Two qubits with antisymmetric exchange, and one mode with transverse coupling

With Pauli matrices X, Y, Z and an untruncated oscillator a, in units of a's quantum,
H = 0.5(Z₁ + Z₂) + 0.25(X₁Z₂ − Z₁X₂) + a†a + X₁(a + a†).
Bound the ground energy E from below, by sums of squares and by constraints on the ground state's moments.

Bounds are rounded outwards (lower ones down, upper ones up). Gaps and percentages come from the printed numbers, unless stated otherwise.

H is real. A Ritz state with up to 12 quanta gives E ≤ −1.84418709, which is S ≈ 0.726 below the uncoupled level at −1.118. Dropping the square A†A with A = X₁ + a leaves −1 + 0.5(Z₁ + Z₂) + 0.25(X₁Z₂ − Z₁X₂), so E ≥ −2.1181, a gap of 0.38 S.

Any other squares A†A may be dropped too, if what remains acts on the qubits alone. Letting A combine a, a† and qubit operators of the same symmetry gives −1.8876, closing 84% of that gap. Further terms in A, the best pair first, with the runners-up in brackets:
Z₁a and Z₁a†: −1.8654, 92% closed (in their place, the pair with Z₁Z₂a would reach about −1.8663 and that with X₁a −1.8707).
X₁a and X₁a†: −1.8489, 98% closed (in their place, the pair with iY₁a would reach about −1.8489 and that with X₁Z₂a −1.8494).

Pruned and rounded, such a certificate is H = R + Σ Qᵢⱼvᵢ†vⱼ, with Q positive semidefinite and given by its lower triangle:
v = (X₁, iY₁, iY₁X₂, Y₁Y₂, Z₁Z₂, a, a†),
Q = [1.035; −0.254, 0.174; 0.113, −0.075, 0.039; 0.031, −0.062, 0.032, 0.034; −0.053, 0.108, −0.047, −0.048, 0.085; 0.906, −0.093, 0.041, −0.038, 0.065, 0.947; 0.094, −0.093, 0.041, 0.038, −0.065, 0, 0.053].
Expanding reproduces H's terms with oscillators, here up to adjoints:
X₁a: 0.906 + 0.094 = 1
a†a: 0.947 + 0.053 = 1
iY₁a: 0.093 − 0.093 = 0
iY₁X₂a: −0.041 + 0.041 = 0
Y₁Y₂a: −0.038 + 0.038 = 0
Z₁Z₂a: 0.065 − 0.065 = 0
What remains is R = −1.42 − 0.008Z₁ + 0.15X₂ + 0.436Z₂ − 0.096X₁X₂ + 0.034X₁Z₂ − 0.024Z₁X₂, whose lowest eigenvalue gives E ≥ −1.894. This short version closes 82% of the first gap.

Allowing every A that is linear in the oscillator is the same as minimizing ⟨H⟩ over moments of degree 2 with all ⟨A†A⟩ ≥ 0, and gives −1.8481. An eigenstate also has ⟨[H, O]⟩ = 0, which that optimum violates. Of the most violated cases, these four gain most, with shares from unrounded bounds:
[H, Z₁a] = −iY₁ − Z₁a − 0.5iY₁Z₂a − 2i(Y₁a² + Y₁a†a) has the mean −0.065. Imposed alone, it closes 16% of what is left.
[H, X₁X₂a] = −X₂ − 0.5i(Y₁a − Y₂a) − X₁X₂a + i(X₁Y₂a + Y₁X₂a) has the mean −0.023. Imposed alone, it closes 16% of what is left.
[H, Z₁Z₂a] = −iY₁Z₂ − 0.5i(Y₁a − Y₂a) − Z₁Z₂a − 2i(Y₁Z₂a² + Y₁Z₂a†a) has the mean 0.063. Imposed alone, it closes 16% of what is left.
[H, Y₁Y₂a] = iZ₁Y₂ − i(X₁Y₂a + Y₁X₂a) − Y₁Y₂a + 2i(Z₁Y₂a² + Z₁Y₂a†a) has the mean −0.041. Imposed alone, it closes 8.7% of what is left.
A ground state has ⟨O†[H, O]⟩ ≥ 0 as well, since O cannot lower its energy. One case limits the fourth moment:
O = a²: ⟨2X₁a†²a + 2a†²a²⟩ ≤ 0.

In the table O runs over the products whose commutator fits the degree, and ⟨Oᵢ†[H, Oⱼ]⟩ is a positive matrix.
constraints | moments | lower bound | gap/S | time
degree 2: squares | 51 | −1.8481 | 0.0054 | 10 ms
and [H, O] | 51 | −1.844264 | 1.1e-4 | 20 ms
and O†[H, O] | 51 | −1.84418770 | 8.4e-7 | 80 ms
degree 4: squares alone | 125 | −1.8481 | 0.0054 | 60 ms
and O†[H, O] for O = a² | 125 | −1.84466 | 6.5e-4 | 40 ms
and [H, O] | 125 | −1.844220 | 4.5e-5 | 40 ms
and O†[H, O] | 125 | −1.84418742* | 4.5e-7 | 0.2 s
*Proved, but the solver was too inaccurate to tell whether these constraints give more.
Squares of degree 4 alone gain nothing, as their quartic terms cannot cancel. The solver's residuals are bounded with the ground state's ‖aᵏψ‖ ≤ 1, which follows from taking those powers for O. Maximizing ⟨H⟩ under the last row's constraints gives E ≤ −1.8441868 with no trial state.

With ⟨H⟩ held below the Ritz bound, the sixth row encloses these moments of the equal mixture of ground states:
moment | first row's optimum (uncertified) | proved
⟨Z₁⟩ | −0.326 | [−0.315, −0.313]
⟨Z₂⟩ | −0.980 | [−0.9821, −0.9817]
⟨X₁Z₂⟩ | −0.874 | [−0.910, −0.907]
⟨Z₁X₂⟩ | 0.153 | [0.1522, 0.1527]
⟨X₁a⟩ | −0.895 | [−0.8935, −0.8924]
⟨a²⟩ | 0.895 | [0.8924, 0.8935]
⟨a†a⟩ | 0.850 | [0.853, 0.856]